Weighted clusters for the SU(4) Heisenberg model on the stacked anisotropic triangular lattice, J = (0.6, 0.5, 1)

SU(4) spins, each with four colours, sit on the infinite stacked anisotropic triangular lattice (identical layers directly above each other). Its 3D cell has one site (A), and A(0,1,0) is A shifted by (0,1,0) cells. Each cell's four bonds form three symmetry classes:
class 1, J₁ = 0.6: A–A(0,1,0), A–A(1,−1,0) (in a layer, making sheets)
class 2, J₂ = 0.5: A–A(1,0,0) (in a layer, making chains)
class 3, J₃ = 1: A–A(0,0,1) (between layers, making chains)
H = Σ J Pᵢⱼ counts each bond once. Pᵢⱼ swaps two sites' colours. Bound the ground-state energy per site, e.

Bounds are rounded outwards (lower ones down, upper ones up), and a tiny safety margin can shift even round values. Unless stated otherwise, gaps and percentages come from the printed numbers.

Let p₁, p₂, p₃ be the means of ⟨P⟩ over each class. Then e = 1.2 p₁ + 0.5 p₂ + p₃. The contents of Young diagrams with at most four rows show p₃ ≥ −1 on a bond, 4p₁ + 2p₃ ≥ −3 on a six-arm star (A, A(0,1,0), A(0,−1,0), A(0,0,1), A(0,0,−1), A(1,−1,0), A(−1,1,0)) and 4p₁ + 2p₂ + 2p₃ ≥ −3 on an eight-arm star. Multiplying by 0.4, 0.05 and 0.25 and summing gives e ≥ −1.3000.

Any state bounds e from above. These repeat a unit along the given cell vectors, perhaps with commuting or disjoint gates on top, so that interval arithmetic can evaluate them on the infinite lattice.
optimized unit | repeated by | e ≤
three unentangled spins | (1,0,1) (1,−1,−1) (0,1,−1) | 10⁻⁶
one 8-site cluster | (2,−2,0) (1,1,1) (1,1,−1) | −0.4515
one 8-site cluster joined by four 2-site gates | (2,−2,0) (1,1,0) (0,0,2) | −0.4896

For Anderson's cluster bound, spread one cell's total couplings, 1.2 for p₁, 0.5 for p₂ and 1 for p₃, over the matching terms in a cluster, to make an operator W. Averaged over its symmetry copies, ⟨W⟩ = e in the ground state, so e ≥ λ for its lowest eigenvalue λ. The weights can be tuned, and other terms added with weights that cancel over equivalent places, since neither changes that average. These are four of 24 clusters tried with tuned weights, each the best trade-off of bound and simplicity in its size range, except III, picked as a weaker contrast:
I, a square with two of its 20 neighbours: A, A(0,1,0), A(0,1,1), A(0,0,1), A(−1,1,0), A(1,0,0)
II, a triangle with five of its 15 neighbours: A, A(1,0,0), A(0,1,0), A(1,−1,0), A(1,1,0), A(−1,1,0), A(0,1,1), A(0,1,−1)
III, a class-2 bond with two of its twelve neighbours and four further sites: A, A(1,0,0), A(0,1,0), A(1,−1,0), A(0,1,1), A(0,1,−1), A(1,−1,1), A(1,−1,−1)
IV, a triangle with seven of its 15 neighbours: A, A(1,0,0), A(0,1,0), A(1,−1,0), A(1,1,0), A(−1,1,0), A(0,2,0), A(−1,2,0), A(0,1,1), A(0,1,−1)

The table has certified lower bounds on e, with the number of free weights in brackets. The gap is from a row's best bound to the best trial state's energy, relative to 1.1646, that state's depth below the infinite-temperature energy 0.675.
cluster | sites | bonds by class | equal weights | tuned weights | added pair terms | added three-site terms | gap | seconds
I | 6 | 4+2+2 | −1.8085 | −1.8008 (2) | −1.7890 (3) | −1.7890 (6) | 112% | 0.2
II | 8 | 6+3+2 | −1.8942 | −1.5074 (3) | none free | −1.4988 (6) | 87% | 0.5
III | 8 | 4+1+4 | −2.0490 | none free | −1.9765 (1) | −1.9221 (2) | 123% | 0.3
IV | 10 | 10+4+2 | −1.7061 | −1.2175 (6) | −1.1974 (10) | not run | 61% | 4
On IV, tuned weights close 40% of the gap from −1.7061 and added pair terms 1.7%. The 6 sites of I beat the 8 of III by 0.1331.

Number the sites of IV from 1 to 10. Each row's terms share its weight evenly.
for | terms | equal weight | mean in a ground state of that W | tuned weight
p₁ | 1–3, 2–3 | 0.24 | 0.213 | 0.583
p₁ | 1–4, 2–4 | 0.24 | −0.949 | 0
p₁ | 1–6, 2–5 | 0.24 | −0.653 | 0.017
p₁ | 3–7, 3–8 | 0.24 | 0.056 | 0.583
p₁ | 5–7, 6–8 | 0.24 | −0.735 | 0.017
p₂ | 1–2 | 0.125 | −0.881 | 0.014
p₂ | 3–5, 3–6 | 0.25 | −0.147 | 0.473
p₂ | 7–8 | 0.125 | −0.827 | 0.013
p₃ | 3–9, 3–10 | 1 | −0.959 | 1
Equal weights let p₁ be −0.949 on 1–4 but 0.213 on the equivalent 1–3. Tuning gives these two terms the weights 0 and 0.29, and both means become −0.225 in a mixture of the tuned W's lowest states. For the Young diagrams [4,3,2,1], [4,4,1,1], [5,3,1,1], [6,2,1,1], [7,1,1,1], W's lowest levels are −1.2174, −1.2174, −1.2174, −1.2169, −1.2169, and no other sector goes below the least of them. With these rounded weights, interval Cholesky factorization proves W ≥ −1.2175, so e ≥ −1.2175.

That optimum still tells apart operators that the lattice makes equivalent. Added terms equalize the sets (a) and (b) in turn, each the best of up to four tried, using two of the four further free weights.
set | added terms | mean just before its turn | weight
(a) | P on 1–8, 2–7 | 0.884 | 0.0325
(a) | P on 3–4 | 0.436 | −0.0325
(b) | P on 1–7, 2–8 | 0.656 | 0.0221
(b) | P on 4–5, 4–6 | −0.380 | −0.0221
The nine earlier weights are now 0.5706, 0.0077, 0.0312, 0.5625, 0.028, 0.0154, 0.4694, 0.0152, 1. With this rounding, W ≥ −1.1975, so e ≥ −1.1975, a gain of 0.02. With unrounded weights, the two steps bring 38% and 62% of the gain. The table's −1.1974 comes from a separate certificate, with all ten free weights tuned to seven decimals.

The best lower bound is the table's entry for IV with added pair terms, whose certificate isn't printed. So −1.1974 ≤ e ≤ −0.4896, which is 0.4896 to 1.1974 below the unentangled state's 0.
uncertified mean | optimum of cluster IV | best trial state | difference × coefficient in e
p₁ | −0.2308 | −0.2231 | 0.0092
p₂ | −0.0637 | 0.1317 | 0.0977
p₃ | −0.8885 | −0.2878 | 0.6007
The last column adds up to 0.7076, which differs from cluster IV's gap of 0.7078 owing to rounding.

Retuning cluster II, without added terms, at other values of J₁ gives these bounds, beside its uncertified means:
J₁ | e ≥ | p₁ | p₂ | p₃
0 | −1.2501 | 0.25 | −0.50 | −1.00
0.2 | −1.1914 | 0.01 | −0.45 | −0.97
0.4 | −1.3031 | −0.48 | −0.07 | −0.88
0.8 | −1.7308 | −0.58 | −0.03 | −0.79
1 | −1.9678 | −0.61 | −0.04 | −0.73
1.4 | −2.4745 | −0.65 | −0.08 | −0.60
Used as a trial state at another J₁, the original ground state has energy e + (2p₁)(J₁ − 0.6), which can't be below that row's bound. Since e ≤ −0.4896, J₁ = 0 gives p₁ ≤ (−1.2501 + 0.4896)/(−1.2) ≤ 0.634.